Ising diamond chain, with J₁, J₂, J₃ and h

Each cell of an infinite diamond chain has spins a, b and c, each ±1. A prime marks a spin of the previous cell. The energy is the sum over cells of w = J₁bc + J₂(ab + ac′) + J₃(ac + ab′) − h(a + b + c). Bound the least energy per cell, E₀, over all sequences, for (J₁, J₂, J₃, h) = (7, −5, 7, 12), (2, 3, 1, 7) and (3, 2, 1, 6).

A sequence is a walk v → v′ on 8 states, the last cell, and w(x) is the cost of appending x. For any function u, u(v′) − u(v) telescopes, so E₀ ≥ min [w + u(v′) − u(v)] over all steps. Any cycle's mean cost is an upper bound, and the best u reaches the minimum mean cycle.

For (7, −5, 7, 12), no step is cheaper than appending ++− to +−+, so E₀ ≥ −7 − 10 − 14 − 12 = −43. Howard's policy iteration chooses one step p from each state, at first the cheapest. It keeps the best cycle, reroutes the states that miss it, and solves u(v) = w − (cycle mean) + u(v′) along p. The next round takes the steps of least w + u(v′). The table gives each round's p, after rerouting, and its u.

v | w(+++) | w(++−) | w(+−+) | w(+−−) | w(−++) | w(−+−) | w(−−+) | w(−−−) | p₁ | u₁ | p₂ | u₂ | p₃ | u₃
+++ | −25 | −29 | −5 | 19 | −9 | 15 | −9 | 43 | ++− | −10 | +++ | 0 | ++− | 2
++− | −15 | −19 | 5 | 29 | −19 | 5 | −19 | 33 | ++− | 0 | −−+ | −8 | −−+ | 0
+−+ | −39 | −43 | −19 | 5 | 5 | 29 | 5 | 57 | ++− | −24 | +++ | −14 | ++− | −12
+−− | −29 | −33 | −9 | 15 | −5 | 19 | −5 | 47 | ++− | −14 | +++ | −4 | ++− | −2
−++ | −25 | −29 | −5 | 19 | −9 | 15 | −9 | 43 | ++− | −10 | +++ | 0 | ++− | 2
−+− | −15 | −19 | 5 | 29 | −19 | 5 | −19 | 33 | ++− | 0 | −−+ | −8 | −−+ | 0
−−+ | −39 | −43 | −19 | 5 | 5 | 29 | 5 | 57 | ++− | −24 | +++ | −14 | ++− | −12
−−− | −29 | −33 | −9 | 15 | −5 | 19 | −5 | 47 | ++− | −14 | +++ | −4 | ++− | −2

Gaps are relative to the full range of the energy per cell, from the minimum to the maximum mean cycle, 78.
Round 1: repeating (++−) gives E₀ ≤ −19. A worst step, ++− → −−+, gives E₀ ≥ −19 − 24 = −43, a gap of 31%.
Round 2: repeating (+++) gives E₀ ≤ −25. A worst step, +++ → ++−, gives E₀ ≥ −29 − 8 = −37, a gap of 15%.
Round 3: repeating (−−+ ++−) gives E₀ ≤ −31. Take u = u₃. Then no excess Δ = w + u(v′) − u(v) + 31 is negative:

v | u | Δ(+++) | Δ(++−) | Δ(+−+) | Δ(+−−) | Δ(−++) | Δ(−+−) | Δ(−−+) | Δ(−−−)
+++ | 2 | 6 | 0 | 12 | 46 | 22 | 44 | 8 | 70
++− | 0 | 18 | 12 | 24 | 58 | 14 | 36 | 0 | 62
+−+ | −12 | 6 | 0 | 12 | 46 | 50 | 72 | 36 | 98
+−− | −2 | 6 | 0 | 12 | 46 | 30 | 52 | 16 | 78
−++ | 2 | 6 | 0 | 12 | 46 | 22 | 44 | 8 | 70
−+− | 0 | 18 | 12 | 24 | 58 | 14 | 36 | 0 | 62
−−+ | −12 | 6 | 0 | 12 | 46 | 50 | 72 | 36 | 98
−−− | −2 | 6 | 0 | 12 | 46 | 30 | 52 | 16 | 78

Δ vanishes along −−+ → ++− → −−+, which repeats (++− −−+), so E₀ = 2J₂ − J₁ − 2J₃ = −31. No other cycle ties. A cheapest fault, …(++− −−+) +++ ++− −−+ (++− −−+)…, pays 6 on −−+ → +++. Now vary h ≥ 0 alone. As E₀ is concave, certificates at the crossings and limits (not shown) prove the whole table.

a ground state | E₀ | range
(++− −−+) | −31 | 0 ≤ h ≤ 14
(+++) | 11 − 3h | h ≥ 14

For (2, 3, 1, 7), no step is cheaper than appending +++ to +−−, so E₀ ≥ 2 − 21 = −19.

v | w(+++) | w(++−) | w(+−+) | w(+−−) | w(−++) | w(−+−) | w(−−+) | w(−−−) | p₁ | u₁
+++ | −11 | −3 | −7 | 9 | −13 | −1 | 3 | 23 | −++ | 0
++− | −17 | −9 | −13 | 3 | −7 | 5 | 9 | 29 | +++ | −4
+−+ | −13 | −5 | −9 | 7 | −11 | 1 | 5 | 25 | +++ | 0
+−− | −19 | −11 | −15 | 1 | −5 | 7 | 11 | 31 | +++ | −6
−++ | −11 | −3 | −7 | 9 | −13 | −1 | 3 | 23 | −++ | 0
−+− | −17 | −9 | −13 | 3 | −7 | 5 | 9 | 29 | +++ | −4
−−+ | −13 | −5 | −9 | 7 | −11 | 1 | 5 | 25 | +++ | 0
−−− | −19 | −11 | −15 | 1 | −5 | 7 | 11 | 31 | +++ | −6

Round 1: repeating (−++) gives E₀ ≤ −13. Take u = u₁. Then no excess Δ = w + u(v′) − u(v) + 13 is negative:

v | u | Δ(+++) | Δ(++−) | Δ(+−+) | Δ(+−−) | Δ(−++) | Δ(−+−) | Δ(−−+) | Δ(−−−)
+++ | 0 | 2 | 6 | 6 | 16 | 0 | 8 | 16 | 30
++− | −4 | 0 | 4 | 4 | 14 | 10 | 18 | 26 | 40
+−+ | 0 | 0 | 4 | 4 | 14 | 2 | 10 | 18 | 32
+−− | −6 | 0 | 4 | 4 | 14 | 14 | 22 | 30 | 44
−++ | 0 | 2 | 6 | 6 | 16 | 0 | 8 | 16 | 30
−+− | −4 | 0 | 4 | 4 | 14 | 10 | 18 | 26 | 40
−−+ | 0 | 0 | 4 | 4 | 14 | 2 | 10 | 18 | 32
−−− | −6 | 0 | 4 | 4 | 14 | 14 | 22 | 30 | 44

Δ vanishes along −++ → −++, which repeats (−++), so E₀ = J₁ − 2J₂ − 2J₃ − h = −13. No other cycle ties. A cheapest fault, …(−++) +++ −++ (−++)…, pays 2 on −++ → +++. Now vary h ≥ 0 alone.

a ground state | E₀ | range
(−++) | −6 − h | 0 ≤ h ≤ 8
(+++) | 10 − 3h | h ≥ 8

For (3, 2, 1, 6), no step is cheaper than appending +++ to +−−, so E₀ ≥ 3 − 18 = −15.

v | w(+++) | w(++−) | w(+−+) | w(+−−) | w(−++) | w(−+−) | w(−−+) | w(−−−) | p₁ | u₁
+++ | −9 | −5 | −7 | 9 | −9 | −1 | 1 | 21 | +++ | 0
++− | −13 | −9 | −11 | 5 | −5 | 3 | 5 | 25 | +++ | −4
+−+ | −11 | −7 | −9 | 7 | −7 | 1 | 3 | 23 | +++ | −2
+−− | −15 | −11 | −13 | 3 | −3 | 5 | 7 | 27 | +++ | −6
−++ | −9 | −5 | −7 | 9 | −9 | −1 | 1 | 21 | +++ | 0
−+− | −13 | −9 | −11 | 5 | −5 | 3 | 5 | 25 | +++ | −4
−−+ | −11 | −7 | −9 | 7 | −7 | 1 | 3 | 23 | +++ | −2
−−− | −15 | −11 | −13 | 3 | −3 | 5 | 7 | 27 | +++ | −6

Round 1: repeating (+++) gives E₀ ≤ −9. Take u = u₁. Then no excess Δ = w + u(v′) − u(v) + 9 is negative:

v | u | Δ(+++) | Δ(++−) | Δ(+−+) | Δ(+−−) | Δ(−++) | Δ(−+−) | Δ(−−+) | Δ(−−−)
+++ | 0 | 0 | 0 | 0 | 12 | 0 | 4 | 8 | 24
++− | −4 | 0 | 0 | 0 | 12 | 8 | 12 | 16 | 32
+−+ | −2 | 0 | 0 | 0 | 12 | 4 | 8 | 12 | 28
+−− | −6 | 0 | 0 | 0 | 12 | 12 | 16 | 20 | 36
−++ | 0 | 0 | 0 | 0 | 12 | 0 | 4 | 8 | 24
−+− | −4 | 0 | 0 | 0 | 12 | 8 | 12 | 16 | 32
−−+ | −2 | 0 | 0 | 0 | 12 | 4 | 8 | 12 | 28
−−− | −6 | 0 | 0 | 0 | 12 | 12 | 16 | 20 | 36

Δ vanishes along +++ → +++, which repeats (+++), so E₀ = J₁ + 2J₂ + 2J₃ − 3h = −9. Other cycles, such as (++−), (+−+), (−++) and (+++ ++−), have no excess either. In all, 14 steps on 4 states lie on such cycles. The largest eigenvalue of their adjacency matrix is the root 3.4142 of x² − 4x + 2, whose logarithm, 1.228, is the residual entropy per cell. Now vary h ≥ 0 alone.

a ground state | E₀ | range
(+−+ −+−) | −5 | 0 ≤ h ≤ 2
(++−) | −3 − h | 2 ≤ h ≤ 6
(+++) | 9 − 3h | h ≥ 6